BH₄⁸⁺ as a regular pentagon: a lower bound from the local energy of a combination of Slater functions

An electron moves around these fixed nuclei, with positions (x, y, z) in bohr:
  1: charge 5 at (0.02, 0, 0)
  2: charge 1 at (−0.332, 0.485, 0)
  3: charge 1 at (−0.903, 0.3, 0)
  4: charge 1 at (−0.903, −0.3, 0)
  5: charge 1 at (−0.332, −0.485, 0)
E is the ground-state energy. In atomic units, without the constant repulsion between the nuclei, H = −∇²/2 + V, where V is the sum over the nuclei of −(charge)/(distance from the nucleus). Write Δ for ∇².
A variational calculation with many Gaussians gives E ≈ −17.962 (computed). The task is to prove a lower bound without a basis set.

Terms that are alike share a coefficient, and are written as sums:
  Σ is over all the nuclei
  Σ_A is over nucleus 1
  Σ_B is over nuclei 2 and 5
  Σ_C is over nuclei 3 and 4
  Σ_K is over the pairs (1, 2) and (1, 5), 0.60 apart
  Σ_L is over the pairs (2, 3) and (5, 4), 0.60 apart
  Σ_M is over the pair (3, 4), 0.60 apart
Inside a sum, a is the electron's distance from the first nucleus and b from the second. So |∇a| = 1 and Δa = 2/a, and c = ∇a·∇b is the cosine of the angle between the directions to the two nuclei. Also r² = x² + y² + z².

For a positive function P, which may have cusps but no kink across a surface, the local energy of φ = P is
  W = Hφ/φ = V − ΔP/(2P).
For any state ψ, integration by parts gives ⟨ψ|H − W|ψ⟩ = ∫|∇ψ − ψ∇φ/φ|²/2 ≥ 0, so E ≥ inf W (Barta's inequality). If P is a linear combination of fixed functions, W ≥ a given bound is one linear constraint on the coefficients for each point, so the best bound comes from linear programs, and needs no integrals. Only a few constraints are active. Adding a multiple of f to P changes W at the rate ((V − W)f − Δf/2)/P. The sum of these rates, weighted by the active constraints' Lagrange multipliers, is the rate at which the best bound starts to change, so it gives the coefficient's sign. The exception is an f that outgrows P far away, as a negative coefficient would then make P negative. Limits are for ε → 0⁺. Where W diverges, the constraint is that its leading coefficient is not negative, and the rates are those of that coefficient. The rates use the printed coefficients. Multipliers and optimized values are only computed. The multipliers add up to 1, apart from those where W diverges, and negligible ones are left out. “Proved” means that P > 0 and W ≥ the bound were verified for all configurations by interval arithmetic on boxes, with 1/r as a coordinate far away, and with each pole bounded through its coefficient. Proved bounds are rounded down, and the gaps and their percentages come from the bounds and E as printed.

Far away, W tends to −k²/2 if P falls off as exp(−kr), so the bound can only approach E if k ≤ √(−2E) ≈ 5.99. Start with equal orbitals on all the nuclei, P = Σ(exp(−5.4a)). At a nucleus, W has a pole with coefficient 5.4/P minus the charge. For one nucleus of each kind:
  nucleus 1: P ≈ 1.089, coefficient −0.041
  nucleus 2: P ≈ 1.089, coefficient 3.959
  nucleus 3: P ≈ 1.089, coefficient 3.959
A negative pole leaves W unbounded below, so this gives no bound.

Each new term comes from a scan of simple ones, with exponents and constants sized from the variational calculation. Every candidate in turn is added, with all the coefficients roughly optimized, and is set aside if that fails or makes them very large. One of the rest is picked by how close its bound comes to the computed E, with a penalty for a long formula. The other candidates shown are sampled afterwards, favouring those that gain, but leaving out any that beat it or nearly tie. Pairs of the candidates shown are tried too, though some may be skipped. A pair is kept only if it looks clearly better than those tried that include the term picked and have no tiny coefficient. The search also tries dropping a term that it added earlier. These tries are reported only when they are adopted.

Round 1. About 110 candidates are tried for a term βf, including these:
  f = z² exp(−10√(0.05 + r²)), Δf = (2 + 100r²z²/(0.05 + r²) + 10r²z²/((0.05 + r²)√(0.05 + r²)) − 70z²/√(0.05 + r²)) exp(−10√(0.05 + r²)).
  f = Σ_A(exp(−5.4a)), Δf = Σ_A((29.16 − 10.8/a) exp(−5.4a)).
  f = Σ_C(a exp(−10a)), Δf = Σ_C((2/a − 40 + 100a) exp(−10a)).
  f = Σ_B(a exp(−10a)), Δf = Σ_B((2/a − 40 + 100a) exp(−10a)).
With all the coefficients optimized again:
  f | best β | bound
  z² exp(−10√(0.05 + r²)) | no bound
  Σ_A(exp(−5.4a)) | 14 | −21.6
  Σ_C(a exp(−10a)) | no bound
  Σ_B(a exp(−10a)) | −6.2 | −22.7
Keep Σ_A(exp(−5.4a)), so that P = Σ(exp(−5.4a)) + β Σ_A(exp(−5.4a)).
With β = 10, E ≥ −21.7 is proved, which leaves a gap of 3.7 to the computed E.
At the optimum, the active constraint is:
  (1) (−0.49, 0, 0), 0.51 from nuclei 1, 2, 3, 4 and 5: multiplier 1

Round 2. About 110 candidates are tried for a term γf, including these:
  f = Σ_B(a² exp(−15a)), Δf = Σ_B((6 − 90a + 225a²) exp(−15a)).
  f = Σ_L(exp(−5.4a)/(0.3 + b)), Δf = Σ_L((−10.8/(a(0.3 + b)) + 29.16/(0.3 + b) − 2/(b(0.3 + b)²) + 10.8c/(0.3 + b)² + 2/(0.3 + b)³) exp(−5.4a)).
  f = Σ_K(b exp(−5.4a)), Δf = Σ_K((2/b − 10.8b/a + 29.16b − 10.8c) exp(−5.4a)). It outgrows P far away, so γ ≥ 0.
  f = Σ_K((a − b)² exp(−2.7a − 2.7b)), Δf = Σ_K((4(a − b)/a − 5.4(a − b)²/a − 4(a − b)/b − 5.4(a − b)²/b + 4(1 − c) + 14.58(1 + c)(a − b)²) exp(−2.7a − 2.7b)).
With all the coefficients optimized again:
  f | rate at (1) | best γ | bound
  Σ_B(a² exp(−15a)) | −0.0082 | −39 | −21.3
  Σ_L(exp(−5.4a)/(0.3 + b)) | −0.19 | −0.33 | −21.6
  Σ_K(b exp(−5.4a)) | −0.038 | no gain (meaning under about 1% of what is left to gain)
  Σ_K((a − b)² exp(−2.7a − 2.7b)) | −0.18 | −9.8 | −19.6
Keep Σ_K((a − b)² exp(−2.7a − 2.7b)), so that P = Σ(exp(−5.4a)) + β Σ_A(exp(−5.4a)) + γ Σ_K((a − b)² exp(−2.7a − 2.7b)).
With γ = −9.8 and β = 7.5, E ≥ −19.58 is proved, which leaves a gap of 1.6.
At the optimum, the active constraints are:
  (1) (−0.54, 0, 0), 0.47 from nuclei 3 and 4: multiplier 0.48
  (2) (−0.12, 0, 0), 0.14 from nucleus 1: multiplier 0.46
  (3) (−0.48, 0.38, 0), 0.18 from nucleus 2: multiplier 0.06

Round 3. About 110 candidates are tried for a term δf, including these:
  f = Σ_K(exp(−5.4a)/(1 + b)), Δf = Σ_K((−10.8/(a(1 + b)) + 29.16/(1 + b) − 2/(b(1 + b)²) + 10.8c/(1 + b)² + 2/(1 + b)³) exp(−5.4a)).
  f = z² exp(−10√(0.2 + r²)), Δf = (2 + 100r²z²/(0.2 + r²) + 10r²z²/((0.2 + r²)√(0.2 + r²)) − 70z²/√(0.2 + r²)) exp(−10√(0.2 + r²)).
  f = Σ_L((b² − a²) exp(−10b)), Δf = Σ_L((20a²/b − 60b − 100a² + 40ac + 100b²) exp(−10b)).
  f = y² exp(−5.4√(0.2 + r²))/(0.2 + r²), Δf = (2/(0.2 + r²) − 37.8y²/((0.2 + r²)√(0.2 + r²)) − 14y²/(0.2 + r²)² + 29.16r²y²/(0.2 + r²)² + 27r²y²/((0.2 + r²)²√(0.2 + r²)) + 8r²y²/(0.2 + r²)³) exp(−5.4√(0.2 + r²)).
With all the coefficients optimized again:
  f | rates at (1), (2), (3) | weighted sum | best δ | bound
  Σ_K(exp(−5.4a)/(1 + b)) | −0.27, 0.66, −0.32 | 0.15 | 1.5 | −19.40
  z² exp(−10√(0.2 + r²)) | −0.0013, −0.0027, −0.00092 | −0.0019 | −67 | −19.44
  Σ_L((b² − a²) exp(−10b)) | 0.21, −0.0020, 0.20 | 0.11 | 1.3 | −19.46
  y² exp(−5.4√(0.2 + r²))/(0.2 + r²) | −0.067, −0.11, 0.044 | −0.080 | −4.9 | −19.17
Keep y² exp(−5.4√(0.2 + r²))/(0.2 + r²), so that P = Σ(exp(−5.4a)) + β Σ_A(exp(−5.4a)) + γ Σ_K((a − b)² exp(−2.7a − 2.7b)) + δy² exp(−5.4√(0.2 + r²))/(0.2 + r²).
With δ = −4.9, γ = −9.3 and β = 6.7, E ≥ −19.18 is proved, which leaves a gap of 1.2.
At the optimum, the active constraints are:
  (1) (−0.55, 0, 0), 0.46 from nuclei 3 and 4: multiplier 0.41
  (2) (−0.1, 0, 0), 0.12 from nucleus 1: multiplier 0.36
  (3) (0.18, 0.4, 0), 0.43 from nucleus 1: multiplier 0.14
  (4) (−0.49, 0.35, 0), 0.21 from nucleus 2: multiplier 0.09

Round 4. So far k = 5.4. Try other values in P = Σ(exp(−ka)) + β Σ_A(exp(−ka)) + γ Σ_K((a − b)² exp(−0.5ka − 0.5kb)) + δy² exp(−k√(0.2 + r²))/(0.2 + r²), optimizing the coefficients for each:
  k = 4.3: set aside (meaning that the optimization failed, or made a coefficient far larger)
  k = 4.7: set aside
  k = 5.2: −19.09
  k = 5.4: −19.17
  k = 5.6: −19.42
  k = 5.9: −20.03
Keep k = 5.2, so that P = Σ(exp(−5.2a)) + β Σ_A(exp(−5.2a)) + γ Σ_K((a − b)² exp(−2.6a − 2.6b)) + δy² exp(−5.2√(0.2 + r²))/(0.2 + r²).
With δ = −6.2, γ = −7.9 and β = 9.3, E ≥ −19.11 is proved, which leaves a gap of 1.1.
At the optimum, the active constraints are:
  (1) (−0.54, 0, 0), 0.47 from nuclei 3 and 4: multiplier 0.38
  (2) (−0.07, 0, 0), 0.090 from nucleus 1: multiplier 0.35
  (3) (−0.48, 0.3, 0), 0.24 from nucleus 2: multiplier 0.14
  (4) (0.09, 0.42, 0), 0.43 from nuclei 1 and 2: multiplier 0.13

Round 5. About 110 candidates are tried for a term ηf, including these:
  f = z² exp(−5.2√(0.2 + r²))/(0.2 + r²), Δf = (2/(0.2 + r²) − 36.4z²/((0.2 + r²)√(0.2 + r²)) − 14z²/(0.2 + r²)² + 27.04r²z²/(0.2 + r²)² + 26r²z²/((0.2 + r²)²√(0.2 + r²)) + 8r²z²/(0.2 + r²)³) exp(−5.2√(0.2 + r²)).
  f = Σ_K(exp(−5a − 5b)), Δf = Σ_K((−10/a − 10/b + 50 + 50c) exp(−5a − 5b)).
  f = Σ_L((b − a) exp(−5.2b)), Δf = Σ_L((−2/a + 2/b − 10.4(b − a)/b + 10.4(c − 1) + 27.04(b − a)) exp(−5.2b)).
  f = Σ_M(exp(−5.2b)/(0.3 + a) + exp(−5.2a)/(0.3 + b)), Δf = Σ_M((−10.4/(a(0.3 + b)) + 27.04/(0.3 + b) − 2/(b(0.3 + b)²) + 10.4c/(0.3 + b)² + 2/(0.3 + b)³) exp(−5.2a) + (−10.4/(b(0.3 + a)) + 27.04/(0.3 + a) − 2/(a(0.3 + a)²) + 10.4c/(0.3 + a)² + 2/(0.3 + a)³) exp(−5.2b)).
  f = Σ_C(a³ exp(−5.2a)), Δf = Σ_C((12a − 41.6a² + 27.04a³) exp(−5.2a)). It outgrows P far away, so on its own it needs η ≥ 0.
  f = Σ_K(exp(−5.2a)/(1 + b)), Δf = Σ_K((−10.4/(a(1 + b)) + 27.04/(1 + b) − 2/(b(1 + b)²) + 10.4c/(1 + b)² + 2/(1 + b)³) exp(−5.2a)).
With all the coefficients optimized again:
  f | rates at (1), (2), (3), (4) | weighted sum | best η | bound
  z² exp(−5.2√(0.2 + r²))/(0.2 + r²) | −0.062, −0.078, −0.057, −0.097 | −0.071 | −3.7 | −18.83
  Σ_K(exp(−5a − 5b)) | −0.14, 0.12, 0.023, −0.019 | −0.010 | no gain
  Σ_L((b − a) exp(−5.2b)) | 0.71, −0.049, 1.5, −0.011 | 0.46 | 1.2 | −18.88
  Σ_M(exp(−5.2b)/(0.3 + a) + exp(−5.2a)/(0.3 + b)) | −0.15, −0.15, −0.63, −0.043 | −0.20 | −0.12 | −19.07
  Σ_C(a³ exp(−5.2a)) | 0.12, −0.093, 0.092, 0.023 | 0.029 | 2.7 | −19.05
  Σ_K(exp(−5.2a)/(1 + b)) | −0.22, 0.58, −0.22, 0.070 | 0.098 | 2.3 | −18.97
Some of their pairs, including the one that looked best, as ηf + ζg:
  f | g | best η, ζ | bound
  Σ_C(a³ exp(−5.2a)) | Σ_K(exp(−5.2a)/(1 + b)) | 17, 5.2 | −18.63
  z² exp(−5.2√(0.2 + r²))/(0.2 + r²) | Σ_L((b − a) exp(−5.2b)) | −3.4, 1.1 | −18.65
  z² exp(−5.2√(0.2 + r²))/(0.2 + r²) | Σ_K(exp(−5.2a)/(1 + b)) | −2.8, 1.6 | −18.79
  Σ_L((b − a) exp(−5.2b)) | Σ_K(exp(−5.2a)/(1 + b)) | 1.2, 2.9 | −18.55
Keep Σ_L((b − a) exp(−5.2b)) and Σ_K(exp(−5.2a)/(1 + b)), so that P = Σ(exp(−5.2a)) + β Σ_A(exp(−5.2a)) + γ Σ_K((a − b)² exp(−2.6a − 2.6b)) + δy² exp(−5.2√(0.2 + r²))/(0.2 + r²) + η Σ_L((b − a) exp(−5.2b)) + ζ Σ_K(exp(−5.2a)/(1 + b)).
With ζ = 3, η = 1.15, δ = −4.4, γ = −8.8 and β = 6, E ≥ −18.57 is proved, which leaves a gap of 0.61.
At the optimum, the active constraints are:
  (1) (−0.49, 0, 0), 0.51 from nuclei 1, 2, 3, 4 and 5: multiplier 0.41
  (2) (−0.01, 0, 0.1), 0.10 from nucleus 1: multiplier 0.38
  (3) (0.18, 0.36, 0), 0.39 from nucleus 1: multiplier 0.15
  (4) (−0.14, 0.68, 0), 0.27 from nucleus 2: multiplier 0.06
  (5) (ε − 0.903, 0.3, 0), on nucleus 3: the coefficient of 1/ε in W, multiplier 0.021

Round 6. About 110 candidates are tried for a term κf, including these:
  f = Σ_B(a exp(−5.2a)), Δf = Σ_B((2/a − 20.8 + 27.04a) exp(−5.2a)). It outgrows P far away, so κ ≥ 0.
  f = Σ_L((b² − a²) exp(−10b)).
  f = Σ_K((a + b)² exp(−2.6a − 2.6b)), Δf = Σ_K((4(a + b)/a − 5.2(a + b)²/a + 4(a + b)/b − 5.2(a + b)²/b + 4(1 + c) − 20.8(1 + c)(a + b) + 13.52(1 + c)(a + b)²) exp(−2.6a − 2.6b)). It outgrows P far away, so κ ≥ 0.
  f = Σ_K(exp(−5.2a)/(0.3 + b)), Δf = Σ_K((−10.4/(a(0.3 + b)) + 27.04/(0.3 + b) − 2/(b(0.3 + b)²) + 10.4c/(0.3 + b)² + 2/(0.3 + b)³) exp(−5.2a)).
  f = Σ_L(b² exp(−5.2a)), Δf = Σ_L((6 − 10.4b²/a + 27.04b² − 20.8bc) exp(−5.2a)). It outgrows P far away, so κ ≥ 0.
  f = Σ_A(a³ exp(−5.2a)), Δf = Σ_A((12a − 41.6a² + 27.04a³) exp(−5.2a)). It outgrows P far away, so κ ≥ 0.
  f = Σ_K(exp(−5.2a − 2.6b)), Δf = Σ_K((−10.4/a − 5.2/b + 6.76(5 + 4c)) exp(−5.2a − 2.6b)).
With all the coefficients optimized again:
  f | rates at (1), (2), (3), (4), (5) | weighted sum | best κ | bound
  Σ_B(a exp(−5.2a)) | 0.27, −0.32, 0.092, 2.9, −0.081 | 0.18 | 0.19 | −18.54
  Σ_L((b² − a²) exp(−10b)) | 0.081, −0.00084, −0.00041, −0.0054, −7.5 | −0.12 | −0.15 | −18.54
  Σ_K((a + b)² exp(−2.6a − 2.6b)) | 0.75, −0.94, 0.55, 2.5, −0.16 | 0.18 | 0.28 | −18.54
  Σ_K(exp(−5.2a)/(0.3 + b)) | −0.58, 0.47, −0.15, −0.55, −0.030 | −0.12 | −2.2 | −18.42
  Σ_L(b² exp(−5.2a)) | −0.27, −0.50, 0.24, 8.5, −0.0057 | 0.25 | no gain
  Σ_A(a³ exp(−5.2a)) | 0.045, −0.046, 0.012, 0.22, −0.015 | 0.016 | 0.99 | −18.55
  Σ_K(exp(−5.2a − 2.6b)) | −0.17, 0.11, −0.10, −0.13, −0.0046 | −0.051 | −4.6 | −18.35
Keep Σ_K(exp(−5.2a − 2.6b)), so that P = Σ(exp(−5.2a)) + β Σ_A(exp(−5.2a)) + γ Σ_K((a − b)² exp(−2.6a − 2.6b)) + δy² exp(−5.2√(0.2 + r²))/(0.2 + r²) + η Σ_L((b − a) exp(−5.2b)) + ζ Σ_K(exp(−5.2a)/(1 + b)) + κ Σ_K(exp(−5.2a − 2.6b)).
With κ = −4.6, ζ = 9.26, η = 1.15, δ = −2.9, γ = −8.24 and β = −0.5, E ≥ −18.36 is proved, which leaves a gap of 0.40.
At the optimum, the active constraints are:
  (1) (−0.48, 0, 0), 0.50 from nucleus 1: multiplier 0.36
  (2) (0.18, 0.26, 0), 0.31 from nucleus 1: multiplier 0.31
  (3) (−0.05, 0, 0.08), 0.11 from nucleus 1: multiplier 0.3
  (4) (−0.3, 0.39, 0), 0.10 from nucleus 2: multiplier 0.03
  (5) (ε − 0.903, 0.3, 0), on nucleus 3: the coefficient of 1/ε in W, multiplier 0.019

Round 7. The term Σ_A(exp(−5.2a)) now adds little, as the others alone can reach −18.36.
Drop it, so that P = Σ(exp(−5.2a)) + γ Σ_K((a − b)² exp(−2.6a − 2.6b)) + δy² exp(−5.2√(0.2 + r²))/(0.2 + r²) + η Σ_L((b − a) exp(−5.2b)) + ζ Σ_K(exp(−5.2a)/(1 + b)) + κ Σ_K(exp(−5.2a − 2.6b)).
With κ = −4.3, ζ = 8.8, η = 1.15, δ = −3 and γ = −8.3, E ≥ −18.37 is proved, which leaves a gap of 0.41.
At the optimum, the active constraints are:
  (1) (−0.48, 0, 0), 0.50 from nucleus 1: multiplier 0.37
  (2) (−0.04, 0, 0.08), 0.10 from nucleus 1: multiplier 0.32
  (3) (0.18, 0.28, 0), 0.32 from nucleus 1: multiplier 0.28
  (4) (−0.3, 0.39, 0), 0.10 from nucleus 2: multiplier 0.03
  (5) (ε − 0.903, 0.3, 0), on nucleus 3: the coefficient of 1/ε in W, multiplier 0.019

Round 8. About 100 candidates are tried for a term βf, including these:
  f = z² exp(−5.2√(0.2 + r²))/(0.2 + r²).
  f = Σ_L(exp(−5.2b)/(1 + a)), Δf = Σ_L((−10.4/(b(1 + a)) + 27.04/(1 + a) − 2/(a(1 + a)²) + 10.4c/(1 + a)² + 2/(1 + a)³) exp(−5.2b)).
  f = Σ_L(exp(−5.2b)/(0.3 + a)), Δf = Σ_L((−10.4/(b(0.3 + a)) + 27.04/(0.3 + a) − 2/(a(0.3 + a)²) + 10.4c/(0.3 + a)² + 2/(0.3 + a)³) exp(−5.2b)).
  f = Σ_C(a exp(−10a)).
With all the coefficients optimized again:
  f | rates at (1), (2), (3), (4), (5) | weighted sum | best β | bound
  z² exp(−5.2√(0.2 + r²))/(0.2 + r²) | −0.073, −0.063, −0.10, −0.068, 0 | −0.077 | −1.2 | −18.27
  Σ_L(exp(−5.2b)/(1 + a)) | −0.27, −0.091, −0.024, −0.18, 6.0 | −0.027 | no gain
  Σ_L(exp(−5.2b)/(0.3 + a)) | −0.645, −0.171, −0.0498, 0.477, 10.6 | −0.092 | −0.13 | −18.35
  Σ_C(a exp(−10a)) | −0.081, −0.0023, −0.00055, −0.036, −2.3 | −0.076 | −5.8 | −18.33
Keep z² exp(−5.2√(0.2 + r²))/(0.2 + r²), so that P = Σ(exp(−5.2a)) + γ Σ_K((a − b)² exp(−2.6a − 2.6b)) + δy² exp(−5.2√(0.2 + r²))/(0.2 + r²) + η Σ_L((b − a) exp(−5.2b)) + ζ Σ_K(exp(−5.2a)/(1 + b)) + κ Σ_K(exp(−5.2a − 2.6b)) + βz² exp(−5.2√(0.2 + r²))/(0.2 + r²).
With β = −1.2, κ = −4.5, ζ = 8.89, η = 1.15, δ = −3.25 and γ = −8.12, E ≥ −18.29 is proved, which leaves a gap of 0.33.

In all, P = Σ(exp(−5.2a)) − 8.12 Σ_K((a − b)² exp(−2.6a − 2.6b)) − 3.25y² exp(−5.2√(0.2 + r²))/(0.2 + r²) + 1.15 Σ_L((b − a) exp(−5.2b)) + 8.89 Σ_K(exp(−5.2a)/(1 + b)) − 4.5 Σ_K(exp(−5.2a − 2.6b)) − 1.2z² exp(−5.2√(0.2 + r²))/(0.2 + r²)
gives E ≥ −18.29. The gap is 1.8% of the binding energy, −E.